Bounds on the charge gap of [22]annulene in the Hubbard model

The molecule is C₂₂H₂₂, with the SMILES C1=CC=CC=CC=CC=CC=CC=CC=CC=CC=CC=C1. Its 22 carbons, numbered in that order, have one π orbital each, and the 22 bonds are 1–2–…–22 and 1–22. The Hamiltonian is H = −t Σ hᵢⱼ + U Σ nᵢ↑nᵢ↓, where hᵢⱼ = Σσ (c†ᵢσ cⱼσ + h.c.) hops along a bond. Here t = 1 and U = 4, so energies are in units of t.

E(N) is the lowest energy of this finite lattice model with N π electrons and any spin. We bound Δ = E(23) + E(21) − 2E(22), the model's ionization energy less its electron affinity.

Bounds are rounded outwards (lower ones down, upper ones up). Differences and percentages come from the printed numbers.

The Hückel levels are ±2, ±1.9190 (twice), ±1.6825 (twice), ±1.3097 (twice), ±0.8308 (twice) and ±0.2846 (twice), so 22 free electrons close a shell below a gap of 0.5692. The graph is bipartite, so particle–hole symmetry gives E(23) = E(21) + 4.

energy | N = 21 | N = 22 | N = 23 | second difference
free electrons | −27.8218 | −28.1064 | −27.8218 | 0.5692
least interaction energy | 0 | 0 | 4 | 4
best determinant found (upper bounds) | −10.966 | −10.320 | −6.966 | 2.708
matrix-product state (upper bounds) | −13.882 | −12.647 | −9.882 | 1.530

To prove Δ > 0, lower bounds on E(21) and E(23) must add up to more than 2×(−12.647) = −25.294. For each N we minimize ⟨H⟩ over moments for which ⟨A†B⟩ is a positive semidefinite matrix and ⟨A†(Σnᵢ − N)⟩ = 0, averaging over the 44 permutations of the atoms that preserve H, and verify the dual solution in interval arithmetic. For N = 21 and 23 every multiplet has a member with total Sᶻ = ½, so that is fixed too. Rung 0 draws A and B from 1, cᵢσ, nᵢ, nᵢ↑nᵢ↓, cᵢ↑cᵢ↓ and the spins Sᵢ, and each later rung adds a family, all together with adjoints, spin-rotated images and i ↔ j.

rung | added | most moments | seconds | E(21) ≥ | E(22) ≥ | E(23) ≥ | Δ ≥ | Δ ≤
0 | – | 113 | 0.5 | −27.823 | −28.107 | −23.823 | −26.352 | 32.450
1 | nᵢ↓cᵢ↑ on the 22 atoms | 157 | 0.8 | −16.382 | −14.908 | −12.382 | −3.470 | 6.052
2 | Sᶻᵢcⱼ↑ + S⁻ᵢcⱼ↓ on the 22 bonds | 302 | 2.7 | −15.415 | −13.837 | −11.415 | −1.536 | 3.910
3 | Sᶻᵢcₖ↑ + S⁻ᵢcₖ↓ on the 22 pairs i, k two bonds apart | 531 | 8.4 | −15.077 | −13.518 | −11.077 | −0.860 | 3.272
4 | c†ᵢσ cⱼσ′ and cᵢσ cⱼσ′ on the 22 bonds | 765 | 15 | −15.060 | −13.475 | −11.060 | −0.826 | 3.186
5 | c†ⱼ↓cᵢ↑cᵢ↓ on the 22 bonds | 1056 | 31 | −14.948 | −13.437 | −10.948 | −0.602 | 3.110
6 | nᵢcⱼ↑ on the 22 bonds | 1424 | 73 | −14.751 | −13.265 | −10.751 | −0.208 | 2.766

No rung decides the sign of Δ, which the trial states put at 1.530. The last brackets on the three energies are 0.869, 0.618 and 0.869 wide, which makes that on Δ 2.974 wide, or 194% of the trial states' |Δ|.

Rung 6 gives these bounds when it is told less about the sector.

rung 6 with | E(21) ≥ | E(22) ≥ | E(23) ≥ | Δ ≥ | Δ ≤
no condition on Sᶻ | −14.785 | −13.265 | −10.785 | −0.276 | 2.766
only ⟨Σnᵢ⟩ = N | −14.785 | −13.265 | −10.785 | −0.276 | 2.766

These are some of the last rung's uncertified moments, with the symmetry-averaged trial states' in brackets.

moment | N = 21 | N = 22 | N = 23
⟨n₁⟩ | 0.955 (0.955) | 1.000 (1.000) | 1.046 (1.046)
Σ⟨nᵢ↑nᵢ↓⟩ | 1.931 (2.044) | 2.197 (2.208) | 2.931 (3.044)

For other values of U rung 6 gives:

U | E(21) | E(22) | E(23) | Δ ≥ | trial Δ | Δ ≤
1 | [−23.371, −23.142] | [−23.077, −22.925] | [−22.371, −22.142] | 0.108 | 0.566 | 0.870
2 | [−19.783, −19.282] | [−18.993, −18.604] | [−17.783, −17.283] | −0.358 | 0.643 | 1.421
8 | [−9.773, −8.803] | [−7.734, −7.219] | [−1.773, −0.803] | 2.892 | 4.832 | 5.862
16 | [−6.192, −5.548] | [−4.061, −3.764] | [9.808, 10.452] | 11.144 | 12.432 | 13.026